Blume–Emery–Griffiths model on the triangular bilayer, with J₁, J₁′, K₁ and D

The infinite triangular bilayer consists of the integer points (x, y, z) with z = 0 or 1, with metric R² = x² + xy + y² + z². Each site has a spin S = 0 or ±1, and H = Σ J SᵢSⱼ + Σ K Sᵢ²Sⱼ² + Σ D Sᵢ², counting each pair once, with couplings labelled by symmetry class.

class | R² | example | pairs per site
1 | 1 | (0,0,0) to (1,0,0), Δz = 0 | 3
1′ | 1 | (0,0,0) to (0,0,1), Δz = ±1 | 1/2

Bound the ground-state energy per site, E₀, for (J₁, J₁′, K₁, D) = (3, −1, 2, 1), (4, 1, 2, 2), (4, 1, −1, 1) and (4, −1, −3, 2).

With spatial averages Q = ⟨S²⟩, C = ⟨SᵢSⱼ⟩ and X = ⟨Sᵢ²Sⱼ²⟩, the energy per site is E = 3J₁C₁ + (1/2)J₁′C₁′ + 3K₁X₁ + DQ. An inequality that holds in every state of a small cluster can be averaged over all the cluster's symmetry images. That makes it a linear constraint on these moments in any configuration, periodic or not. Below, a, b, c, … are the values on a cluster's sites, in order, and brackets give the classes of their pairs. Each step adds a constraint that the last optimum violates, and minimizes E again. The steps were picked from a wider search, with the final certificate known.

For (3, −1, 2, 1), E = Q + 9C₁ − (1/2)C₁′ + 6X₁. Term by term, E ≥ −19/2 at the moments (Q, C₁, C₁′, X₁) = (0, −1, 1, 0).
On the pair a (0,0,0), b (0,0,1) [in class 1′], the integer N = a−b has ⟨N⟩ = 0 and ⟨N²⟩ = 2Q − 2C₁′, so N(N−1) ≥ 0 gives L₁ = Q − C₁′ ≥ 0. It was −1 at the last optimum; now linear programming gives E ≥ −9 at (0, −1, 0, 0).
On (0,0,0), (1,0,0) [in class 1], ab + a²b² ≥ 0 in all 3² states, so L₂ = C₁ + X₁ ≥ 0. It was −1; now E ≥ −3 at (0, −1, 0, 1).
On the sites of L₂, a² + b² − 2a²b² ≥ 0 in all 3² states, so L₃ = Q − X₁ ≥ 0. It was −1; now E ≥ −5/2 at (1, −1, 1, 1).
On the equilateral triangle a (0,0,0), b (1,0,0), c (0,1,0) [all pairs in class 1], 2a² + 2b² + 2c² + 3ab + 3ac + 3bc − a²b² − a²c² − b²c² ≥ 0 in all 3³ states, so L₄ = 2Q + 3C₁ − X₁ ≥ 0. It was −2; now E ≥ −1 at (1, −1/2, 1, 1/2).
On the sites of L₂, −a² − b² + a²b² ≥ −1 in all 3² states, so L₅ = 1 − 2Q + X₁ ≥ 0. It was −1/2; now E ≥ −2/3 at (2/3, −1/3, 2/3, 1/3).
The certificate is E + 2/3 = (1/2)L₁ + (25/4)L₂ + (11/12)L₄ + (2/3)L₅, in which no term is negative. From above, a search of periodic cells suggests S = −1 where x − y ≡ 0 mod 3; S = +1 for 1; otherwise S = 0 (6-site cell). Per cell SᵢSⱼ sums to −6 over 18 and 2 over 3 pairs, which matches the optimum, so E₀ = −2/3.
Relative to the ordering energy (a uniformly random configuration’s energy minus this one’s), 10/3 + 2/3 = 4, the gap went 221%, 208%, 58%, 46%, 8.3%, 0, and dropping one constraint reopens it to 4.2% (L₁), 52% (L₂), 46% (L₄) or 8.3% (L₅). For general couplings the multipliers are −J₁′/2 on L₁, (J₁′ + 12K₁ + 2D)/4 on L₂, (12J₁ − J₁′ − 12K₁ − 2D)/12 on L₄ and (3J₁ − J₁′ − 3K₁ − 2D)/3 on L₅. Varying J₁′ alone, the proof holds for −26 ≤ J₁′ ≤ 0. Below −26 the structure is beaten by S = −1 where y ≡ 0 mod 2; otherwise S = +1 (4-site cell), with moments (1, −1/3, 1, 1). Above 0 it is beaten by S = −1 at (0,0,0), (1,0,1); S = +1 at (1,0,0), (0,0,1); otherwise S = 0, with periods (1,1,0), (−1,2,0) (6-site cell), with moments (2/3, −1/3, −2/3, 1/3).

For (4, 1, 2, 2), E = 2Q + 12C₁ + (1/2)C₁′ + 6X₁. With L₁ to L₅, E ≥ −7/6 at (2/3, −1/3, −1, 1/3).
On the sites of L₁, a² + b² + 2ab ≥ 0 in all 3² states, so L₆ = Q + C₁′ ≥ 0. It was −1/3; now E ≥ −1 at (2/3, −1/3, −2/3, 1/3).
The certificate is E + 1 = (27/4)L₂ + (7/4)L₄ + L₅ + (1/2)L₆. Take S = −1 at (0,0,0), (1,0,1); S = +1 at (1,0,0), (0,0,1); otherwise S = 0, with periods (1,1,0), (−1,2,0) (6-site cell). Per cell SᵢSⱼ sums to −6 over 18 and −2 over 3 pairs, which matches the optimum, so E₀ = −1.
Relative to the ordering energy, 4 + 1 = 5, the gap went 3.3%, 0, and dropping one constraint reopens it to 45% (L₂), 70% (L₄), 10% (L₅) or 3.3% (L₆). The simpler choice of S = 0 everywhere has moments (0, 0, 0, 0), so the certificate's nonzero term is L₅ = 1, and it lies 1 above the lower bound.

For (4, 1, −1, 1), E = Q + 12C₁ + (1/2)C₁′ − 3X₁. With L₁ to L₆, E ≥ −13/2 at (1, −1/3, −1, 1).
The certificate is E + 13/2 = 4L₄ + L₅ + 5(1 − Q) + (1/2)(1 + C₁′). Take S = −1 where y + z ≡ 0 mod 2; otherwise S = +1 (4-site cell). Per cell SᵢSⱼ sums to −4 over 12 and −2 over 2 pairs, which matches the optimum, so E₀ = −13/2.
Relative to the ordering energy, −2/3 + 13/2 = 35/6, dropping one constraint reopens the gap to 137% (L₄) or 8.6% (L₅). As X₁ = 1 + L₅ − 2(1 − Q), and X₁ ≤ 1 always, any configuration within ε of E₀ has 1 − (2/5)ε ≤ X₁ ≤ 1.

For (4, −1, −3, 2), E = 2Q + 12C₁ − (1/2)C₁′ − 9X₁. With L₁ to L₆, E ≥ −23/2 at (1, −1/3, 1, 1).
The certificate is E + 23/2 = 4L₄ + 6(1 − Q) + (1/2)(1 − C₁′) + 5(1 − X₁). Take S = −1 where y ≡ 0 mod 2; otherwise S = +1 (4-site cell). Per cell SᵢSⱼ sums to −4 over 12 and 2 over 2 pairs, which matches the optimum, so E₀ = −23/2.
Relative to the ordering energy, −8/3 + 23/2 = 53/6, dropping one constraint reopens the gap to 91% (L₄). For general couplings the multipliers are J₁ on L₄, 2J₁ − D on (1 − Q), −J₁′/2 on (1 − C₁′) and −J₁ − 3K₁ on (1 − X₁). Varying K₁ alone, the proof holds for K₁ ≤ −4/3.

The searches whose results were kept took 0.3 s.